A sum of squares for a Heisenberg magnet on a wheel with six spokes

Site i has spin sᵢ and spin vector Sᵢ (ħ = 1). Enclose the lowest eigenvalue E₀ of
  H = S₁·S₂ + S₁·S₆ + 3S₁·S₇ + 3S₂·S₃ + 3S₂·S₇ + 3S₃·S₄ + 3S₃·S₇ + 3S₄·S₅ + 3S₄·S₇ + 3S₅·S₆ + 3S₅·S₇ + 3S₆·S₇, with all spins 1/2

Bounds are rounded outwards (lower ones down, upper ones up). Percentages come from the rounded numbers as printed.

The aim is to write the energy as a constant plus squares A†A, whose means cannot be negative. Write [i j] for 4Sᵢ·Sⱼ. For spins ½, [i j]² = 3 − 2[i j] and [i j][j k] + [j k][i j] = 2[i k]. H is unchanged by the site permutation (2 6)(3 5). Average the ground state over the group that this generates, and write ≃ between operators that then have equal means. Let K = 4H ≃ 2[1 2] + 3[1 7] + 6[2 3] + 6[2 7] + 6[3 4] + 6[3 7] + 3[4 7], and take
  A₁ = 8 − [1 5] + 2[4 5] + 2[5 6]
    A₁² = 91 − 18[1 5] + 24[4 5] + 24[5 6] − 4[1 4] − 4[1 6] + 8[4 6] ≃ 91 − 18[1 3] + 24[3 4] + 24[2 3] − 4[1 4] − 4[1 2] + 8[2 4]
  A₂ = 4 + 2[1 2] − 4[2 4] − 3[2 5] − 2[2 6]
    A₂² = 115 + 8[1 2] − 64[2 4] − 42[2 5] − 24[2 6] − 16[1 4] − 12[1 5] − 8[1 6] + 24[4 5] + 16[4 6] + 12[5 6] ≃ 115 − 48[2 4] − 42[2 5] − 24[2 6] − 16[1 4] − 12[1 3] + 24[3 4] + 12[2 3]
  A₃ = 7 + 2[1 7] + 2[2 7] + 2[3 7] + 2[4 7] + 2[5 7] + 2[6 7]
    A₃² = 121 + 20[1 7] + 20[2 7] + 20[3 7] + 20[4 7] + 20[5 7] + 20[6 7] + 8[1 2] + 8[1 3] + 8[1 4] + 8[1 5] + 8[1 6] + 8[2 3] + 8[2 4] + 8[2 5] + 8[2 6] + 8[3 4] + 8[3 5] + 8[3 6] + 8[4 5] + 8[4 6] + 8[5 6] ≃ 121 + 20[1 7] + 40[2 7] + 40[3 7] + 20[4 7] + 16[1 2] + 16[1 3] + 8[1 4] + 16[2 3] + 16[2 4] + 16[2 5] + 8[2 6] + 16[3 4] + 8[3 5]
  A₄ = [2 5] + 2[3 5]
    A₄² = 15 − 2[2 5] + 4[2 3] − 8[3 5]
Let W = 2A₁² + A₂² + 3A₃² + 3A₄², and compare it with the energy term by term:
operator | coefficient in W | in 20K
[1 2] | 2·(−4) + 3·16 = 40 | 40
[1 7] | 3·20 = 60 | 60
[2 3] | 2·24 + 12 + 3·16 + 3·4 = 120 | 120
[2 7] | 3·40 = 120 | 120
[3 4] | 2·24 + 24 + 3·16 = 120 | 120
[3 7] | 3·40 = 120 | 120
[4 7] | 3·20 = 60 | 60
[1 3] | 2·(−18) − 12 + 3·16 = 0 | 0
[1 4] | 2·(−4) − 16 + 3·8 = 0 | 0
[2 4] | 2·8 − 48 + 3·16 = 16 | 0
[2 5] | −42 + 3·16 + 3·(−2) = 0 | 0
[2 6] | −24 + 3·8 = 0 | 0
[3 5] | 3·8 + 3·(−8) = 0 | 0
1 | 2·91 + 115 + 3·121 + 3·15 = 705 | 0
So 20K ≃ W − 705 − 16[2 4]. As ⟨W⟩ ≥ 0 and each bracket is −3 or 1, 4E₀ ≥ (−705 − 16)/20 = −36.05.

For an upper bound, take −a − 2b + 2c + d, where a = (1,7)(2,3)(4,5), b = (1,7)(3,4)(5,6), c = (2,3)(4,7)(5,6), d = (1,3)(2,4)(5,6) are products of singlets (↑↓ − ↓↑)/√2, with the free spin up. Between two of them, Sᵢ·Sⱼ is −3/4 or 3/4 times the overlap if their bonds link i to j in an odd or even number of steps, and otherwise 0. So
  ⟨a|H|a⟩ = (3/4)(−3 − 3 − 3) = −27/4
  ⟨a|b⟩ = 1/4, ⟨a|H|b⟩ = (3/16)(−3 − 3 − 3 − 3 − 3) = −45/16
  ⟨a|c⟩ = −1/4, ⟨a|H|c⟩ = (−3/16)(1 − 3 − 3 − 3 − 3 − 3 + 3 − 3) = 21/8
  ⟨a|d⟩ = −1/8, ⟨a|H|d⟩ = (−3/32)(1 − 1 − 3 − 3 − 3 + 3 + 3 − 3 + 3 − 3 − 3 + 3) = 9/16
  ⟨b|H|b⟩ = (3/4)(−3 − 3 − 3) = −27/4
  ⟨b|c⟩ = −1/4, ⟨b|H|c⟩ = (−3/16)(1 − 3 − 3 − 3 − 3 + 3 − 3 − 3) = 21/8
  ⟨b|d⟩ = 1/4, ⟨b|H|d⟩ = (3/16)(−1 − 3 + 3 + 3 − 3 + 3 − 3 − 3) = −3/4
  ⟨c|H|c⟩ = (3/4)(−3 − 3 − 3) = −27/4
  ⟨c|d⟩ = −1/4, ⟨c|H|d⟩ = (−3/16)(1 + 3 − 3 + 3 + 3 − 3 − 3 − 3) = 3/8
  ⟨d|H|d⟩ = (3/4)(−3) = −9/4
and ⟨H⟩ = [−27/4 + 4·(−45/16) − 4·(21/8) − 2·(9/16) + 4·(−27/4) − 8·(21/8) − 4·(−3/4) + 4·(−27/4) + 4·(3/8) − 9/4]/[1 + 4·(1/4) − 4·(−1/4) − 2·(−1/8) + 4 − 8·(−1/4) − 4·(1/4) + 4 + 4·(−1/4) + 1] = −117/14 ≤ −8.3571.

Hence −9.0125 ≤ E₀ ≤ −8.3571, a gap of 7.8% of the trial energy's depth below the spectrum's mean (at 0). Numerically (uncertified) E₀ ≈ −8.6271, so the lower bound has 59% of the slack.